Ground state of a quantum tree with seven Dirichlet ends

The wires are BD, CE, CF, EG, GH, AO, DO, EO, FO, GO of length 1; AB, BC, FI, AO, DO of length 2. On each, the Hamiltonian is −d²/dx². At an end marked O, ψ = 0. At the vertices A to I, ψ is continuous and its outgoing slopes add up to zero. Bound the lowest level λ₁.

Bounds are rounded outwards (lower ones down, upper ones up), and the tabulated energies are rounded up. Gaps come from the printed bounds.

The total length is 20, and cutting FI or GH would isolate a part from O, so rearrangement onto an interval with one free end gives λ₁ ≥ π²/1600 ≥ 0.00616.

The torsion function w solves −w″ = 1. Its vertex values, named after the vertices, obey Σ(own − neighbour's)/ℓ = Σℓ/2, summed over a vertex's wires, of lengths ℓ:

4A − B = 5
−A + 4B − C − 2D = 5
−B + 5C − 2E − 2F = 4
−2B + 5D = 4
−2C + 6E − 2G = 3
−2C + 5F − I = 4
−2E + 6G − 2H = 3
−2G + 2H = 1
−F + I = 2

So (A, B, C, D, E, F, G, H, I) = (954, 1706, 1720, 1020, 1110, 1493, 977, 1188, 2337)/422.

wire | ℓ | w, with x from the first end | maximum | ∫w | ∫w²
AB | 2 | 477/211 + 399x/211 − x²/2 | 4.049 at x = 399/211 | 6.970 | 24.86
BC | 2 | 853/211 + 429x/422 − x²/2 | 4.559 at x = 429/422 | 8.785 | 38.63
BD | 1 | 853/211 − 475x/422 − x²/2 | 4.043 at B | 3.313 | 11.20
CE | 1 | 860/211 − 399x/422 − x²/2 | 4.076 at C | 3.436 | 11.98
CF | 1 | 860/211 − 8x/211 − x²/2 | 4.076 at C | 3.890 | 15.16
EG | 1 | 555/211 + 39x/211 − x²/2 | 2.647 at x = 39/211 | 2.556 | 6.54
FI | 2 | 1493/422 + 2x − x²/2 | 5.538 at I | 9.742 | 48.17
GH | 1 | 977/422 + x − x²/2 | 2.815 at H | 2.648 | 7.04
AO | 2 | 477/211 − 55x/422 − x²/2 | 2.261 at A | 2.927 | 5.18
AO | 1 | 477/211 − 743x/422 − x²/2 | 2.261 at A | 1.214 | 1.90
DO | 1 | 510/211 − 809x/422 − x²/2 | 2.417 at D | 1.292 | 2.16
DO | 2 | 510/211 − 44x/211 − x²/2 | 2.417 at D | 3.084 | 5.77
EO | 1 | 555/211 − 899x/422 − x²/2 | 2.630 at E | 1.398 | 2.53
FO | 1 | 1493/422 − 641x/211 − x²/2 | 3.538 at F | 1.852 | 4.48
GO | 1 | 977/422 − 383x/211 − x²/2 | 2.315 at G | 1.241 | 1.99

For a positive function, the least value of −w″/w is a lower bound (Barta), so λ₁ ≥ 1/max w ≥ 0.1805. As a trial state, w gives λ₁ ≤ ∫w/∫w² ≈ 54.35/187.6, at most 0.2898.

Grounding one more vertex (ψ = 0 there) gives a lowest level of at most λ₂. The new torsion function peaks at 5.416 for A, 157/32 for B, 7/2 for C, 117/22 for D, 4.819 for E, 3.506 for F, 5.280 for G, 5.417 for H and 4.100 for I. With C grounded it has A = 113/59, B = 157/59, D = 110/59, E = 1, F = 3/2, G = 3/2, H = 2, I = 7/2 and peaks at I, so Barta gives λ₂ ≥ 0.285.

The energy of w is 54.35/187.6 ≈ 0.2897, and its variance is 20/187.6 − 0.2897² ≈ 0.02268. Temple's inequality needs λ₂ above that energy, so 0.285 is of no use with w. Each further step solves −v″ = w and replaces w by v. The table gives its energy and variance, and Temple's bound both with λ₂ ≥ 0.285 and with λ₂ ≥ 0.434, which an exact count of levels proves.

step | upper | variance | lower, with 0.285 | with 0.434 | smaller gap/upper | time so far
1 | 0.2898 | 0.02268 | no bound | 0.1325 | 54% | <1 ms
2 | 0.2709 | 0.00146 | 0.1673 | 0.2619 | 3.3% | 2 ms
3 | 0.2666 | 0.00042 | 0.2437 | 0.2640 | 0.98% | 4 ms
4 | 0.26504 | 0.0001484 | 0.25760 | 0.26416 | 0.33% | 6 ms

With the bound on λ₂ at 1.64 times the last energy, this converges slowly. On a wire of length ℓ, a solution of energy k² is fixed by its end values, which allows an exact count. The number of levels below k² is Σ⌊kℓ/π⌋ plus the number of negative Gaussian pivots of the vertex matrix with diagonal Σ cot kℓ and off-diagonals −1/sin kℓ.

Here every kℓ is below π, so only the pivots count.

k | pivots, A to I | count
0.5139 | 2.98, 2.52, 3.61, 2.26, 4.04, 2.47, 4.12, 0.768, 0.00047 | 0
0.514 | 2.98, 2.52, 3.60, 2.26, 4.04, 2.47, 4.12, 0.768, −8.2×10⁻⁵ | 1

The count alone gives 0.26409 ≤ λ₁ ≤ 0.26420. The iteration's best lower bound is sharper, so in all 0.26416 ≤ λ₁ ≤ 0.26420.